Matching powers in a factorization for a sextic single well

(a) A particle on the line has H = −d²/dx² + V with V = x⁶/4 + x⁵ + 5x⁴/2 + 4x³ + 13x²/4 + x (ħ²/2m = 1). E₀ is its lowest energy. Choose the factorization so as to cancel as much of V as possible. Does it give E₀ exactly?
(b) As in (a), with V = 9x⁶/4 + 3x⁵ + 11x⁴/2 + 6x³ + x²/4 + x.
(c) As in (a), with V = 9x⁶ + 6x⁵ + 10x⁴ + 9x³ − 17x²/4 + x.

Bounds are rounded outwards (lower ones down, upper ones up). Gaps and percentages come from the rounded numbers as printed.

(a) For real W(x), integrating ‖ψ′ + Wψ‖² by parts gives H = A†A + U, with A = d/dx + W and U = V + W′ − W². As A†A ≥ 0, E₀ ≥ inf U, and a number lies under U if the difference can be written with no negative term. Take W = ax³ + bx² + kx + s, and cancel the coefficients in U of
  x⁶: 1/4 − a² = 0, take a = 1/2
  x⁵: 1 − 2ab = 1 − b = 0, so b = 1
  x⁴: −2ak − b² + 5/2 = 3/2 − k = 0, so k = 3/2
  x³: −2as − 2bk + 4 = 1 − s = 0, so s = 1

With W = x³/2 + x² + 3x/2 + 1,
  W′ = 3x²/2 + 2x + 3/2 and W² = x⁶/4 + x⁵ + 5x⁴/2 + 4x³ + 17x²/4 + 3x + 1
  U = x²/2 + 1/2
  U − 1/2 = x²/2 ≥ 0
so E₀ ≥ 1/2 = 0.5, though not with equality, as U isn't constant.

Upper bound. The mean energy of any trial state is at least E₀. Take ψ = φ = e^(−3(x + 2/3)²/4), so that ψ′/φ = −3x/2 − 1. Averaging over the normalized φ², x is Gaussian with mean −2/3 and variance 1/3, so ⟨x⟩ = −2/3, ⟨x²⟩ = 7/9, ⟨x³⟩ = −26/27, ⟨x⁴⟩ = 115/81, ⟨x⁵⟩ = −542/243 and ⟨x⁶⟩ = 2809/729. Then
  kinetic = ⟨9x²/4 + 3x + 1⟩ = 7/4 − 2 + 1 = 3/4
  potential = ⟨x⁶/4 + x⁵ + 5x⁴/2 + 4x³ + 13x²/4 + x⟩ = 2809/2916 − 542/243 + 575/162 − 104/27 + 91/36 − 2/3 = 425/1458
and E₀ ≤ 3/4 + 425/1458 = 3037/2916 < 1.042.

So 0.500 ≤ E₀ ≤ 1.042, a gap of 50% of the zero-point energy (1.09). Numerically (uncertified) E₀ ≈ 0.9899. On the same scale the lower bound misses it by 45%, and the upper by 4.8%.

(b) Take W = ax³ + bx² + kx + s, and cancel the coefficients in U of
  x⁶: 9/4 − a² = 0, take a = 3/2
  x⁵: 3 − 2ab = 3 − 3b = 0, so b = 1
  x⁴: −2ak − b² + 11/2 = 9/2 − 3k = 0, so k = 3/2
  x³: −2as − 2bk + 6 = 3 − 3s = 0, so s = 1

With W = 3x³/2 + x² + 3x/2 + 1,
  W′ = 9x²/2 + 2x + 3/2 and W² = 9x⁶/4 + 3x⁵ + 11x⁴/2 + 6x³ + 17x²/4 + 3x + 1
  U = x²/2 + 1/2
  U − 1/2 = x²/2 ≥ 0
so E₀ ≥ 1/2 = 0.5, though not with equality, as U isn't constant.

Upper bound. Take ψ = φ = e^(−3(x + 1/2)²/2), so that ψ′/φ = −3x − 3/2. Averaging over the normalized φ², x is Gaussian with mean −1/2 and variance 1/6, so ⟨x⟩ = −1/2, ⟨x²⟩ = 5/12, ⟨x³⟩ = −3/8, ⟨x⁴⟩ = 19/48, ⟨x⁵⟩ = −43/96 and ⟨x⁶⟩ = 319/576. Then
  kinetic = ⟨9x² + 9x + 9/4⟩ = 15/4 − 9/2 + 9/4 = 3/2
  potential = ⟨9x⁶/4 + 3x⁵ + 11x⁴/2 + 6x³ + x²/4 + x⟩ = 319/256 − 43/32 + 209/96 − 9/4 + 5/48 − 1/2 = −145/256
and E₀ ≤ 3/2 − 145/256 = 239/256 < 0.94.

So 0.50 ≤ E₀ ≤ 0.94, a gap of 16% of the zero-point energy (2.80). Numerically (uncertified) E₀ ≈ 0.738. On the same scale the lower bound misses it by 8.5%, and the upper by 7.2%.

(c) Take W = ax³ + bx² + kx + s, and cancel the coefficients in U of
  x⁶: 9 − a² = 0, take a = 3
  x⁵: 6 − 2ab = 6 − 6b = 0, so b = 1
  x⁴: −2ak − b² + 10 = 9 − 6k = 0, so k = 3/2
  x³: −2as − 2bk + 9 = 6 − 6s = 0, so s = 1

With W = 3x³ + x² + 3x/2 + 1,
  W′ = 9x² + 2x + 3/2 and W² = 9x⁶ + 6x⁵ + 10x⁴ + 9x³ + 17x²/4 + 3x + 1
  U = x²/2 + 1/2
  U − 1/2 = x²/2 ≥ 0
so E₀ ≥ 1/2 = 0.5, though not with equality, as U isn't constant.

Upper bound. Take ψ = φ = e^(−2(x + 1/3)²), so that ψ′/φ = −4x − 4/3. Averaging over the normalized φ², x is Gaussian with mean −1/3 and variance 1/8, so ⟨x⟩ = −1/3, ⟨x²⟩ = 17/72, ⟨x³⟩ = −35/216, ⟨x⁴⟩ = 739/5184, ⟨x⁵⟩ = −1999/15552 and ⟨x⁶⟩ = 49247/373248. Then
  kinetic = ⟨16x² + 32x/3 + 16/9⟩ = 34/9 − 32/9 + 16/9 = 2
  potential = ⟨9x⁶ + 6x⁵ + 10x⁴ + 9x³ − 17x²/4 + x⟩ = 49247/41472 − 1999/2592 + 3695/2592 − 35/24 − 289/288 − 1/3 = −4393/4608
and E₀ ≤ 2 − 4393/4608 = 4823/4608 < 1.05.

So 0.50 ≤ E₀ ≤ 1.05, a gap of 13% of the zero-point energy (4.30). Numerically (uncertified) E₀ ≈ 0.659. On the same scale the lower bound misses it by 3.7%, and the upper by 9.1%.